A lower bound from overlapping impurity models for a C₁₈H₁₂ dication with four hexagons in the Hubbard model

The neutral parent is C₁₈H₁₂, with the SMILES C=C1C=CC2=CC=C3C=CC(=C)C4=CC=C1C2=C34. Its 18 carbons, numbered in that order, have one π orbital each, and the 21 bonds are 1–2–…–12, 13–14–15–16–17–18, 2–16, 5–17, 8–18, 11–13 and 13–18. The Hamiltonian is H = −t Σ hᵢⱼ + U Σ nᵢ↑nᵢ↓, where hᵢⱼ = Σσ (c†ᵢσ cⱼσ + h.c.) hops along a bond. Here t = 1 and U = 2, so energies are in units of t.

We bound E₀, the lowest energy of this finite lattice model with 16 π electrons, by writing H as small impurity models plus free electrons.

Bounds are rounded outwards (lower ones down, upper ones up, after a tiny safety margin that can shift even round values). Gaps and their percentages come from the printed numbers.

The Hückel levels are ±2.561, ±2.106, ±1.846, ±1.493, ±1.383, ±1, ±0.932, ±0.735 and ±0.213, so 16 free electrons close a shell below a gap of 0.522. The best determinant found, which breaks spin symmetry with |n↑ − n↓| up to 0.30, gives −16.905 and a matrix-product state of bond dimension 320 gives E₀ ≤ −17.976. The difference, 1.071, serves as the correlation energy.

Let P be the spin-summed density matrix of free electrons at a temperature τ. For τ = 0.5, the best of seven tried for single atoms, the chemical potential is −0.33 and the occupations, each rounded from its full value, are 1.98, 1.94, 1.91, 1.82, 1.78, 1.59, 1.54, 1.39, 0.89, 0.51, 0.21, 0.15, 0.13, 0.06, 0.05, 0.03, 0.02 and 0.01. In P, atom i is tied to just one other orbital, its bath fᵢ ∝ Σ Pᵢⱼcⱼ over j ≠ i. Since 2n↑n↓ = (n − 1)² + (n − 1), we take from H, for each atom, the two-orbital piece (nᵢ − 1)² − vΣσ(c†ᵢσfᵢσ + h.c.) + a(nᵢ − 1) + b(Σσ f†ᵢσfᵢσ − 1), with fᵢ normalized. What remains has no interaction, and the lowest energies of all the parts add up to a lower bound, although the fᵢ overlap. A piece's lowest energy is taken over all electron numbers. Below, fᵢ is row i of 100P, rounded and without its smallest entries, for the first of the equivalent atoms; v, a and b are tuned; and the slack is the piece's mean in the symmetry-averaged trial state less its bound.

atoms | fᵢ ∝ | v | a | b | energy ≥ | slack
1, 12 | 57c₂ + 8c₃ − 8c₄ − 8c₁₅ + 6c₁₆ − 5c₁₇ − 4c₅ | 0.29 | 0.74 | 0.17 | −0.3161 | 0.069
2, 11 | 57c₁ + 49c₃ + 44c₁₆ − 11c₅ − 6c₁₄ + 4c₄ + 4c₁₅ + 3c₇ − 3c₁₈ | 0.61 | 0.67 | 0.5 | −0.8235 | 0.052
3, 10 | 58c₄ + 49c₂ − 12c₁₇ + 8c₁ − 7c₆ − 5c₁₅ + 4c₅ + 3c₈ | 0.47 | 0.68 | 0.34 | −0.5846 | 0.066
4, 9 | 58c₃ + 50c₅ − 12c₁₆ − 8c₁ − 7c₇ + 5c₆ + 4c₂ − 4c₁₈ − 3c₈ + 3c₁₄ − 3c₁₅ + 3c₁₇ | 0.48 | 0.67 | 0.35 | −0.6001 | 0.067
5, 8 | 50c₄ + 50c₆ + 46c₁₇ − 11c₂ − 11c₈ − 4c₁ + 4c₃ + 4c₇ − 4c₁₃ − 4c₁₅ − 3c₉ + 3c₁₀ + 3c₁₆ | 0.54 | 0.65 | 0.42 | −0.6993 | 0.056
6, 7 | 58c₇ + 50c₅ − 12c₁₈ − 7c₃ − 7c₉ + 5c₄ + 4c₈ − 4c₁₆ + 3c₁₁ + 3c₁₄ + 3c₁₇ | 0.5 | 0.68 | 0.38 | −0.6404 | 0.070
13, 16 | 51c₁₄ + 47c₁₈ + 44c₁₁ − 12c₉ − 12c₁₆ + 6c₁₂ − 4c₅ − 4c₇ + 4c₁₅ + 3c₈ | 0.54 | 0.66 | 0.42 | −0.7004 | 0.070
14, 15 | 57c₁₅ + 51c₁₃ − 13c₁₇ − 8c₁₂ − 6c₂ − 5c₁₀ − 4c₈ + 4c₁₁ + 4c₁₆ + 3c₄ + 3c₆ − 3c₉ + 3c₁₈ | 0.47 | 0.65 | 0.34 | −0.5812 | 0.063
17, 18 | 48c₁₈ + 47c₁₆ + 46c₅ − 13c₁₄ − 12c₃ − 12c₇ − 5c₁ − 4c₉ + 3c₄ + 3c₆ − 3c₁₁ + 3c₁₅ | 0.6 | 0.62 | 0.32 | −0.8155 | 0.068

The 18 pieces add up to at least −11.5222. H's one-body matrix less theirs has eigenvalues e = −2.452, −2.081, −1.843, −1.490, −1.398, −1.011, −1.000, −0.990, −0.984, −0.964, −0.920, −0.865, −0.844, −0.749, −0.664, −0.381, −0.187 and 0.302, and the remainder is Σ e(n − 1) over those orbitals, plus (U/2)(16 − 18) = −2. With 16 electrons Σ e(n − 1) is at least −6.010, so E₀ ≥ −2 − 6.01 − 11.5222 = −19.5322. The 18 pieces' slacks add up to 1.162, which is 75% of the 1.5562 between this and the upper bound. The pieces take so much hopping that the gap at the Fermi level shrinks from 0.522 to 0.006 in the remainder.

With P unrounded, τ sets how far the baths reach. A piece can also be a bond with its baths (orthogonalized to it and each other), any one-body terms and tuned shares of U. Each bound is found and verified in about 0.3 s for atoms and 2.6 s for bonds, and gaps are shares of the correlation energy.

τ | neighbours' share of Σ Pᵢⱼ², i ≠ j | E₀ ≥ from 18 atoms | gap | E₀ ≥ from 21 bonds | gap
0.1 | 83% | −20.320 | 219% | −18.896 | 86%
0.2 | 87% | −19.799 | 170% | −18.813 | 78%
0.3 | 90% | −19.532 | 145% | −18.744 | 72%
0.5 | 94% | −19.442 | 137% | −18.699 | 68%
0.7 | 97% | −19.527 | 145% | −18.707 | 68%
1 | 99% | −19.709 | 162% | −18.771 | 74%
2 | 99.8% | −20.014 | 190% | −18.926 | 89%

Without baths, the bounds and gaps are −24.113 (573%) for atoms, −22.340 (407%) for bonds, −20.666 (251%) for triples and −19.397 (133%) for connected sets of four. At best, −18.699 ≤ E₀ ≤ −17.976. At other U, the best of those temperatures give:

U | best determinant | E₀ ≤ | τ | E₀ ≥ from atoms | gap | τ | E₀ ≥ from bonds | gap
4 | −11.275 | −13.980 | 1 | −17.009 | 112% | 1 | −15.452 | 54%
8 | −7.233 | −10.054 | 2 | −14.773 | 167% | 2 | −12.442 | 85%